Cutting the anion of acridine into fragments: lower bounds in the Hubbard model

The neutral parent is C₁₃H₉N, with the SMILES c1ccc2nc3ccccc3cc2c1. Its 14 heavy atoms, numbered in that order, have one π orbital each, and the 16 bonds are 1–2–…–14, 1–14, 4–13 and 6–11. The Hamiltonian is H = −t Σ hᵢⱼ + Σ εᵢnᵢ + U Σ nᵢ↑nᵢ↓, where hᵢⱼ = Σσ (c†ᵢσ cⱼσ + h.c.) hops along a bond. Here t = 1 and U = 6, so energies are in units of t. The site energy εᵢ is −0.5 on nitrogen 5, and 0 elsewhere.

We bound E₀, the lowest energy of this finite lattice model with 15 π electrons, using interacting pieces of at most six atoms.

Bounds are rounded outwards (lower ones down, upper ones up). Gaps and percentages come from the printed numbers.

From above, the best determinant found gives −0.770 and a matrix-product state of bond dimension 200 gives E₀ ≤ −2.713, with a hopping energy of −13.0. For a lower bound, put xᵢ = nᵢ − 1 and qᵢ = xᵢ²/2. Since Σxᵢ = 1, the on-site terms equal 6Σqᵢ − 0.5x₅ + 2.5, and any multiple μ(Σxᵢ − 1) can be subtracted. If H is cut into pieces, E₀ is at least the sum of their lowest eigenvalues, each taken over all electron numbers N and spins S (Anderson's bound).

Start with the hexagons. Each term is shared equally among those of the three pieces that contain it. Here μ = 1.8, which leaves a constant of 4.3. Like pieces share a row.

piece | how many | N, S | energy ≥
−(h₁₂ + h₁,₁₄ + h₂₃ + h₃₄ + h₁₃,₁₄) − 0.5h₄,₁₃ + 6(q₁ + q₂ + q₃ + q₁₄) + 3(q₄ + q₁₃) − 1.8(x₁ + x₂ + x₃ + x₁₄) − 0.9(x₄ + x₁₃) | 2 | 6, 0 | −2.774
−(h₄₅ + h₅₆ + h₁₁,₁₂ + h₁₂,₁₃) − 0.5(h₄,₁₃ + h₆,₁₁) + 3(q₄ + q₆ + q₁₁ + q₁₃) + 6(q₅ + q₁₂) − 0.9(x₄ + x₆ + x₁₁ + x₁₃) − 2.3x₅ − 1.8x₁₂ | 1 | 7, 1/2 | −2.955

So E₀ ≥ 4.3 − 2×2.774 − 2.955 = −4.203. The pieces' ground states disagree: ⟨q₄⟩ is 0.087 in {1, 2, 3, 4, 13, 14} but 0.148 in {4, 5, 6, 11, 12, 13} (the symmetry-averaged trial state has 0.117). Moving a little of a term to the piece where it contributes the higher energy raises the sum.

The next table tunes the shares, then adds a free-electron piece that spans the whole graph (its minimum is −Σ|one-electron levels|), and then lets overlapping pieces trade terms Sᵢ·Sⱼ, xᵢxⱼ and longer hops that cancel in the sum. Each entry has its own tuned μ.

pieces | how many | atoms in each | equal | tuned | free piece | trades | gap/hopping energy | seconds
bonds | 16 | 2 | −12.02 | −11.94 | −9.60 | −9.60 | 53% | 1.6
stars (an atom and its neighbours) | 14 | 3–4 | −5.95 | −4.93 | −4.93 | −4.89 | 17% | 2.8
connected triples | 22 | 3 | −6.94 | −6.17 | −6.17 | −5.97 | 25% | 4.2
hexagons | 3 | 6 | −4.19 | −4.08 | −4.08 | −4.08 | 11% | 6.9
connected sets of four | 34 | 4 | −6.48 | −4.56 | −4.56 | −4.39 | 13% | 11
bonds with all their neighbours | 16 | 4–6 | −5.55 | −4.18 | −4.18 | −4.01 | 10% | 17

For the bonds with all their neighbours, the three steps remove 48%, 0% and 6% of the equal shares' gap.

Here is a whole certificate on the hexagons, with the shares from the column “tuned” rounded. Here μ = 1.8, which leaves a constant of 4.3. Copies are images under the symmetry (1↔9, 2↔8, 3↔7, 4↔6, 10↔14, 11↔13). A piece's slack is its mean in the symmetry-averaged trial state less its bound.

piece | copies | N, S | energy ≥ | slack
−(h₁₂ + h₁,₁₄ + h₂₃ + h₃₄ + h₁₃,₁₄) − 0.6h₄,₁₃ + 6(q₁ + q₂ + q₃ + q₁₄) + 3q₄ + 3.1q₁₃ − 1.8(x₁ + x₂ + x₃ + x₁₄) − 1.1(x₄ + x₁₃) | 2 | 7, 1/2 | −2.843 | 0.328
−(h₄₅ + h₅₆ + h₁₁,₁₂ + h₁₂,₁₃) − 0.4(h₄,₁₃ + h₆,₁₁) + 3(q₄ + q₆) + 6(q₅ + q₁₂) + 2.9(q₁₁ + q₁₃) − 0.7(x₄ + x₆ + x₁₁ + x₁₃) − 2.3x₅ − 1.8x₁₂ | 1 | 6, 0 | −2.739 | 0.755

So E₀ ≥ 4.3 − 2×2.843 − 2.739 = −4.125. The slacks of all copies add up to 1.411, which is this certificate's gap up to rounding, and 54% of that lies in the piece on {4, 5, 6, 11, 12, 13}. The best entry in the table of all the cuts gives −4.01 ≤ E₀ ≤ −2.713.